Band bottom of a centred rectangular array of quantum dots with plane group c2mm

A particle in the infinite continuum has H = −∇²/(4π²) + V. The cell is spanned by perpendicular vectors of lengths 1 and 0.8, with the extra translation (1/2, 1/2). With centres in fractional coordinates, V = −20 in a square of side 0.12 (parallel to the axes) centred at (0, 0); V = −40 in squares of side 0.1 (parallel to the axes) centred at (0.15, 0.35), (0.15, 0.65), (0.35, 0.15) and (0.35, 0.85); and V = 0 elsewhere. Bound its least energy E₀.

Bounds are rounded outwards (lower ones down, upper ones up), and each term in a sum's upper bound is rounded up. Percentage widths come from the printed numbers.

The squares fill f = 2×0.12²/0.8 ≈ 0.03600 and 8×0.1²/0.8 ≈ 0.1000 of the cell. So ⟨V⟩ ≈ −4.720, its variance is σ² ≈ 152.12, and −40 ≤ E₀ ≤ −4.72. Wave vectors are listed in the reciprocal basis, so exp(2πi G·r) is periodic for integers G = (h, j) with h + j even, and |G|² = h² + 1.5625j². The ground state is periodic, and every wave but the constant has kinetic energy t = |G|² ≥ 2.5625. Temple's bound fails, since 2.5625 − 40 doesn't exceed ⟨V⟩. Capping all those t at 2.5625 lowers H to 2.5625 + V minus 2.5625 times the projector on the constant. So E is a lower bound if 2.5625 + V − E is positive, with harmonic mean at least 2.5625. At E = −37.71 that mean is 1/(0.036/20.2725 + 0.1/0.2725 + 0.864/40.2725) ≈ 2.563.

The Fourier coefficients are V(G) = Σ V f F S, where F is the product of sin x/x at x = π × side × each Cartesian component of G, and S is the mean of exp(−2πi G·r) over the centres. Let w sum |V(G)|² over a set of equivalent G, so that by Parseval the w total σ². Off the constant, H ≥ t − 40, so by the Schur complement any E below −37.4375 with Σ w/(t − 40 − E) ≤ ⟨V⟩ − E is a lower bound. Try E = −37.52, with F and w calculated from unrounded values:

G | count | t | F | S | w | w/(t − 2.48) ≤
(1, 1) | 4 | 2.5625 | 0.941, 0.959 | 1, −0.345 | 1.6762 | 20.318
(2, 0) | 2 | 4 | 0.908, 0.935 | 1, −0.309 | 0.505 | 0.333
(0, 2) | 2 | 6.25 | 0.858, 0.900 | 1, −0.309 | 0.490 | 0.130
(2, 2) | 4 | 10.25 | 0.779, 0.842 | 1, 0.095 | 3.12 | 0.402
(3, 1) | 4 | 10.5625 | 0.771, 0.837 | 1, 0.559 | 23.53 | 2.912
(1, 3) | 4 | 15.0625 | 0.682, 0.771 | 1, 0.559 | 19.643 | 1.562
(4, 0) | 2 | 16 | 0.662, 0.757 | 1, −0.809 | 7.782 | 0.576
(4, 2) | 4 | 22.25 | 0.568, 0.681 | 1, 0.25 | 4.76 | 0.241

The remaining 90.614, or 60% of σ², has t ≥ 23.0625 and adds at most 4.403. The total, 30.877, is under ⟨V⟩ − E ≥ 32.799, so E₀ ≥ −37.52, which beats −37.71.

Now keep all waves below t = Λ, and write [g] for a function's matrix in them. Schur's bound subtracts ([V²] − [V]²)/(Λ − 40 − E) from [V]. Capping the kinetic energy at Λ replaces [V] by [1/(Λ + V − E)]⁻¹ − Λ + E, since a positive g is at least [1/g]⁻¹. Either way, E is a lower bound if t plus that matrix has no eigenvalue below E.

waves | Λ | Ritz (upper) | Schur | capped | width/(⟨V⟩ − E₀) | time
1 | 2.56 | −4.72 | −41.57 | −37.71 | 227% | 3 ms
9 | 10.25 | −6.38 | −38.86 | −31.65 | 174% | 5 ms
23 | 22.25 | −11.29 | −34.37 | −25.68 | 99% | 5 ms
67 | 56.25 | −17.79 | −23.55 | −20.95 | 22% | 9 ms
199 | 160 | −19.13 | −19.74 | −19.66 | 3.6% | 45 ms
593 | 478 | −19.282 | −19.386 | −19.381 | 0.68% | 0.6 s

So −19.381 ≤ E₀ ≤ −19.282. The table's percentages take ⟨V⟩ − E₀ as 14.562. From 67 waves on, the width falls about as Λ^−1.6. The Ritz state has kinetic energy 12, and 0.00032% and 77% of its weight in the two sets of squares, which fill 3.6% and 10%.

Second-order perturbation theory has Σw/t ≈ 0.654 + 0.126 + 0.078 + 0.304 + 2.228 + 1.304 + 0.486 + 0.214, plus at most 3.930. Its energy, in [−14.05, −10.11], is provably too high.

At other strengths:

V scaled by | ⟨V⟩ | capped, one wave | E₀ from 199 waves
−1 | 4.72 | 0.32 | [1.820, 1.869]
0.25 | −1.18 | −7.78 | [−1.859, −1.835]
1 | −4.72 | −37.71 | [−19.66, −19.13]
4 | −18.88 | −157.70 | [−130.5, −127.3]